Exactly solvable pieces for the mixed-spin (5/2, 1/2) Heisenberg model on a planar tiling (3³.4; 3.4.3.4.3.4.3.4.3.4.3.4), J = (−1/4, 1)

Spins 5/2 (A sites) and 1/2 (B sites) sit on an infinite planar tiling with the polygons (3³.4; 3.4.3.4.3.4.3.4.3.4.3.4) around its vertices. Its 2D cell has seven sites (A, B1 to B6), and B1(1,0) is B1 shifted by (1,0) cells. Each cell's 18 bonds form two symmetry classes:
class 1, J₁ = −1/4: B1–B3, B1–B4, B2–B5, B2–B6, B3–B4, B5–B6 (making triangles)
class 2, J₂ = 1: A–B1, A–B1(1,0), A–B2, A–B2(1,0), A–B3(1,0), A–B3(1,−1), A–B4, A–B4(1,−1), A–B5, A–B5(0,1), A–B6(1,0), A–B6(0,1) (making a connected net)
H = Σ J Sᵢ·Sⱼ counts each bond once, with ħ = 1. Bound the ground-state energy per site, e.

Decimal bounds are rounded outwards (lower ones down, upper ones up). Gaps and percentages come from the printed numbers.

Let cₖ be the mean of ⟨S·S⟩ over class k. The classes have 6/7 and 12/7 bonds per site, so e = −(3/14)c₁ + (12/7)c₂. An operator inequality on a small piece, averaged over its symmetry copies, constrains c₁ and c₂ in any state. Minimizing e under such constraints gives a lower bound. A piece's sites are numbered as listed, and a sum of spins shares its letter with its quantum number.

Single bonds allow −3/4 ≤ c₁ ≤ 1/4 for spins 1/2 and 1/2 and −7/4 ≤ c₂ ≤ 5/4 for spins 1/2 and 5/2, so e ≥ −171/56, with the optimum c = (1/4, −7/4).

Stars.
(a) On the twelve-arm star {A, B1, B2, B4, B5, B1(1,0), B2(1,0), B3(1,0), B5(0,1), B6(1,0), B6(0,1), B3(1,−1), B4(1,−1)}, K = S₂+…+S₁₃ and T = S₁+K give S₁·K = (1/2)T(T+1) − (1/2)K(K+1) − 35/8, with minimum −35/2 at (K, T) = (6, 7/2) (next −15 at (5, 5/2), then −13 at (6, 9/2)). Its twelve bonds of class 2 give 12c₂ ≥ −35/2, which the last optimum's −21 violates.
By c₁ ≤ 1/4 and (a), e = (3/14)(−c₁) + (1/7)(12c₂) ≥ −3/56 − 5/2 = −143/56, now at c = (1/4, −35/24).

Simplices gain nothing, as c = (1/4, −35/24) still satisfies both inequalities kept for these pieces: c₁ + 2c₂ ≥ −13/4, from equal weights on the triangle {B1, B4, A}; and 3c₁ ≥ −3/4, from equal weights on the triangle {B1, B3, B4}.

Complete multipartite pieces.
(b) On the square {B1(1,0), B2(1,0), A, A(1,0)} (opposite corners first), K = S₁+S₂, L = S₃+S₄ and T = K+L give K·L = (1/2)T(T+1) − (1/2)L(L+1) − (1/2)K(K+1), with minimum −6 at (K, L, T) = (1, 5, 4) (next −5 at (1, 4, 3)). Its four bonds of class 2 give 4c₂ ≥ −6, which the last optimum's −35/6 satisfies.
They gain nothing, as c = (1/4, −35/24) still satisfies both inequalities kept for these pieces. The other is 2c₁ + 2c₂ ≥ −4, from equal weights on the square {B1, B4, B3, A} (opposite corners first).

Pieces with weighted inner bonds.
(c) On the tailed triangle {B1, A, B3, A(−1,0)}, K = S₃+S₄, L = S₂+K and T = S₁+L give 6S₁·L + S₃·S₄ = 3T(T+1) − 3L(L+1) + (1/2)K(K+1) − 7, with minimum −73/4 at (K, L, T) = (2, 9/2, 4) and (3, 11/2, 5) (next −61/4 at (2, 7/2, 3) and (3, 9/2, 4)). Its bonds 1–3 (class 1) and 1–2, 1–4, 3–4 (class 2), counted with their weights, give 6c₁ + 13c₂ ≥ −73/4, which the last optimum's −419/24 satisfies.
They gain nothing, as c = (1/4, −35/24) still satisfies all 21 inequalities kept for these pieces. The others aren't listed here.

Trial states give upper bounds.
Put B1, B2, B3, B4, B5 and B6 down and A up in every cell. Then 0 of 6 and 12 of 12 bonds are antiparallel, so c = (1/4, −5/4) and e ≤ −123/56 < −2.1964.
On each antiparallel bond, with i up and j down, now apply exp(−2iθ SˣᵢSʸⱼ), and write s = sin θ, u = cos θ. These gates commute, and a partner of spin S shortens a site's mean spin by u^(2S). Summing 2S over a site's partners gives m = 12 (A) and 10 (B1, B2, B3, B4, B5, B6). With g = uᵐ⁻¹, a gated bond's ⟨S·S⟩ is multiplied by gᵢgⱼ + s(gᵢ + gⱼ), and any other's by u^(2S) for each partner that its ends don't share:
  c₁ = (1/4)u¹⁰
  c₂ = −(5/4)u²⁰ − (5/4)su⁹ − (5/4)su¹¹
At s = 0.09, c ≈ (0.2400, −1.3684) and e ≤ −2.3972.

Each row keeps the pieces above it, except in the last column. Gaps run from the exact fractions above to the −2.3972 of the gated state, relative to its magnitude.
pieces added | inequalities kept for these pieces (the strongest for each left side) | e ≥ | gap | e ≥ from these and single bonds
single bonds | 4 | −3.0536 | 27% | −3.0536
stars | 5 | −2.5536 | 6.5% | −2.5536
simplices | 2 | −2.5536 | 6.5% | −3.0536
complete multipartite pieces | 2 | −2.5536 | 6.5% | −2.6250
pieces with weighted inner bonds | 21 | −2.5536 | 6.5% | −2.6580
The last column also rests on:
  for complete multipartite pieces, e = (3/14)(−c₁) + (3/7)(4c₂) ≥ −3/56 − 18/7 = −21/8
  for pieces with weighted inner bonds, e = (183/182)(−c₁) + (12/91)(6c₁ + 13c₂) ≥ −183/728 − 219/91 = −1935/728
Of the inequalities kept in all rows together, 24 aren't printed above, as no bound in the table needs them.

So −2.5536 ≤ e ≤ −2.3972. The gated state leaves slack 0.0100 in c₁ ≤ 1/4 and 1.0792 in (a). Multiplied by 3/14 and 1/7, that is 1% and 99% of the gap of 0.1564. With e ≤ −2.3972, single bonds and the lettered inequalities force c₁ ≥ −0.010; −1.459 ≤ c₂ ≤ −1.367. Separable pairs have c₂ ≥ −5/4, so there are entangled bonds in class 2.